A donor in a parabolic dot and a tilted magnetic field

The dot has frequency 0.5 along an axis at sin²θ = 0.36 to z, and 2 across it, and B = 1 lies along z. In effective atomic units and without spin, H = ½(p + A)² + 1.325x² + 2y² + 0.8z² − 1.8xz − 1/r, with A = (−½y, ½x, 0). Enclose E, the lowest level with even parity under inversion, in the 3D continuum.

Bounds, including intermediate ones, are rounded outwards (lower ones down, upper ones up). Gaps and percentages come from the printed numbers.

Expanded, H = H₀ − 1/r with H₀ = ½p² + 1.45x² + 2.125y² + 0.8z² − 1.8xz + ½L_z. Its normal modes have Ω⁶ − 9.25Ω⁴ + 19.6Ω² − 4 = 0, or Ω = 0.4775, 1.684 and 2.487. So its spectrum in the sector starts at E₀ ≈ 2.324.

By the diamagnetic inequality, 0.265(p + A)² − 1/r ≥ −0.5/0.53. The rest of H is at least 1.566, so E ≥ 0.622. Giving 0.265p² to the attraction puts its level n = 1 at −0.5/0.53. Then H₀ − 0.265p² has Ω⁶ − 4.6125Ω⁴ + 4.132Ω² − 0.2119 = 0, or Ω = 0.2336, 1.065 and 1.850, so it's at least 1.574. Together, E ≥ 0.630. From above, the trial function e^(−λr) with nℓ, m = 1s, 0 has ⟨H⟩ = 0.5λ² − λ + 4.375/λ², and λ = 2 gives E ≤ 1.094.

To prove E ≥ ε, show that H − ε has no negative eigenvalue. For a share t of the kinetic energy, write H − ε = [t(p² + λ²)/2 − 1/r] + W. The bracket is diagonal in the Sturmians, which are Coulomb functions with the common exponent λ and ⟨1/r⟩ = 1. Its entries are tλn − 1, with n = radial nodes + ℓ + 1, so only the first few are negative. If W ≥ 0, then W ≥ WP(PWP)⁻¹PW for any projector P (Aronszajn), and with P on a few Sturmians that leaves a finite matrix. For one function φ, with w = ⟨s, Wφ⟩ on each Sturmian s, the determinant changes sign, so that one negative eigenvalue is lifted, if ⟨φ, Wφ⟩ + Σw²/(tλn − 1) < 0. Sturmians left out of a table have w = 0.

Take t = 0.347, λ = 2.5 and ε = 0.781. Then H₀ − 0.1735p² has Ω⁶ − 6.21375Ω⁴ + 8.1697Ω² − 0.84791 = 0, or Ω = 0.33673, 1.3035 and 2.0979, so it's at least 1.8690. That is at least ε + tλ²/2 = 1.865375, so W ≥ 0. For the single Sturmian φ with nℓ, m = 1s, 0, which L_z annihilates,
  Wφ = [1.6325/r − 3.906 + 1.45x² + 2.125y² + 0.8z² − 1.8xz]φ.
The table has each operator's element between s and φ at λ = 1. By scaling, w is their sum with the weights −3.906/2.5 = −1.5624, 1.45/2.5³ = 0.0928, 2.125/2.5³ = 0.136, 0.8/2.5³ = 0.0512 and −1.8/2.5³ = −0.1152, plus 1.6325 for s = φ.
s (nℓ, m) | overlap | x² | y² | z² | xz | w | tλn − 1 | w²/(tλn − 1)
1s, 0 | 1 | 1 | 1 | 1 | 0 | 0.35010 | −0.1325 | −0.92506
2s, 0 | −√2/2 | −3√2/2 | −3√2/2 | −3√2/2 | 0 | 0.51081 | 0.735 | 0.35500
3s, 0 | 0 | √3 | √3 | √3 | 0 | 0.48497 | 1.6025 | 0.14677
3d, 2 | 0 | 3/2 | −3/2 | 0 | 0 | −0.064800 | 1.6025 | 0.00262
3d, 1 | 0 | 0 | 0 | 0 | −3/2 | 0.17280 | 1.6025 | 0.018633
3d, 0 | 0 | −√6/2 | −√6/2 | √6 | 0 | −0.15481 | 1.6025 | 0.014955
3d, −1 | 0 | 0 | 0 | 0 | 3/2 | −0.17280 | 1.6025 | 0.018633
3d, −2 | 0 | 3/2 | −3/2 | 0 | 0 | −0.064800 | 1.6025 | 0.00262
4s, 0 | 0 | −1/2 | −1/2 | −1/2 | 0 | −0.14000 | 2.47 | 0.0079352
4d, 2 | 0 | −√6/4 | √6/4 | 0 | 0 | 0.026454 | 2.47 | 2.83e-4
4d, 1 | 0 | 0 | 0 | 0 | √6/4 | −0.070545 | 2.47 | 0.00201
4d, 0 | 0 | 1/2 | 1/2 | −1 | 0 | 0.063200 | 2.47 | 0.00162
4d, −1 | 0 | 0 | 0 | 0 | −√6/4 | 0.070545 | 2.47 | 0.00201
4d, −2 | 0 | −√6/4 | √6/4 | 0 | 0 | 0.026454 | 2.47 | 2.83e-4
The last column and ⟨φ, Wφ⟩ = 0.35010 add up to −0.0016 < 0. That lifts the bracket's only negative entry, so E ≥ 0.781.

Now P takes all Sturmians with n ≤ N. The upper bound is Rayleigh–Ritz's in the same shells, with its own λ, and both are checked in interval arithmetic.
N | functions | λ | t | lower | upper | gap/binding | seconds, given λ
1 | 1 | 2.4 | 0.366 | 0.780 | 1.10 | 0.21 | 0.04
2 | 2 | 3.5 | 0.207 | 0.797 | 0.94 | 0.095 | 0.04
3 | 8 | 2.5 | 0.34 | 0.811 | 0.848 | 0.025 | 0.02
5 | 29 | 3 | 0.26 | 0.8217 | 0.8260 | 0.0029 | 0.03
7 | 72 | 4 | 0.1625 | 0.82317 | 0.82364 | 3.1e-4 | 0.1
10 | 190 | 4 | 0.1625 | 0.8234231 | 0.8234399 | 1.1e-5 | 0.6
14 | 504 | 5 | 0.1094 | 0.82342997 | 0.82343060 | 4.2e-7 | 5
λ and t are only roughly tuned in each row, so a row can do worse than an earlier bound. With E₀ ≈ 2.324348651, the binding energy obeys 1.50091805 ≤ E₀ − E ≤ 1.50091869, and relative gaps use its lower end. The earlier lower bounds fall short of the best upper one by 13% (diamagnetic inequality), 13% (shared kinetic energy) and 2.8% (one-function projection).

Keeping only the lowest angular momenta, at N = 10 and the same λ, with t searched afresh:
max ℓ | its weight in ψ at N = 14 (uncertified) | lower | upper
0 | 0.9703 | 0.811 | 0.905
2 | 0.0282 | 0.82263 | 0.8300
4 | 0.0014 | 0.823353 | 0.82404
6 | 8.9e-5 | 0.823417 | 0.823494

The best Ritz function's moments (uncertified), with the first trial's in brackets, are ⟨1/r⟩ ≈ 1.78 (2.00), ⟨x²⟩ ≈ 0.249 (0.250), ⟨y²⟩ ≈ 0.188 (0.250), ⟨z²⟩ ≈ 0.304 (0.250), ⟨xz⟩ ≈ 0.0815 (0) and ⟨L_z⟩ ≈ −0.00964 (0).

Varying a factor on the confining frequencies:
factor | E₀ | binding at least | at most
0.3 | 0.8845 | 1.0386 | 1.0388
0.7 | 1.679 | 1.3186 | 1.3187
1 | 2.324 | 1.5009 | 1.5010
1.4 | 3.204 | 1.7134 | 1.7135

The sector's lowest level of H + gz² is concave in g, and its slope is the mean ⟨z²⟩. So the chords between lower bounds at ±g and E ≤ 0.82343060 enclose that mean.
g | lower at g | lower at −g | mean ≥ | ≤
0.04 | 0.83543761 | 0.81107135 | 0.3001 | 0.3090
0.004 | 0.82464576 | 0.82221038 | 0.3037 | 0.3051
0.0004 | 0.82355167 | 0.82330795 | 0.3026 | 0.3067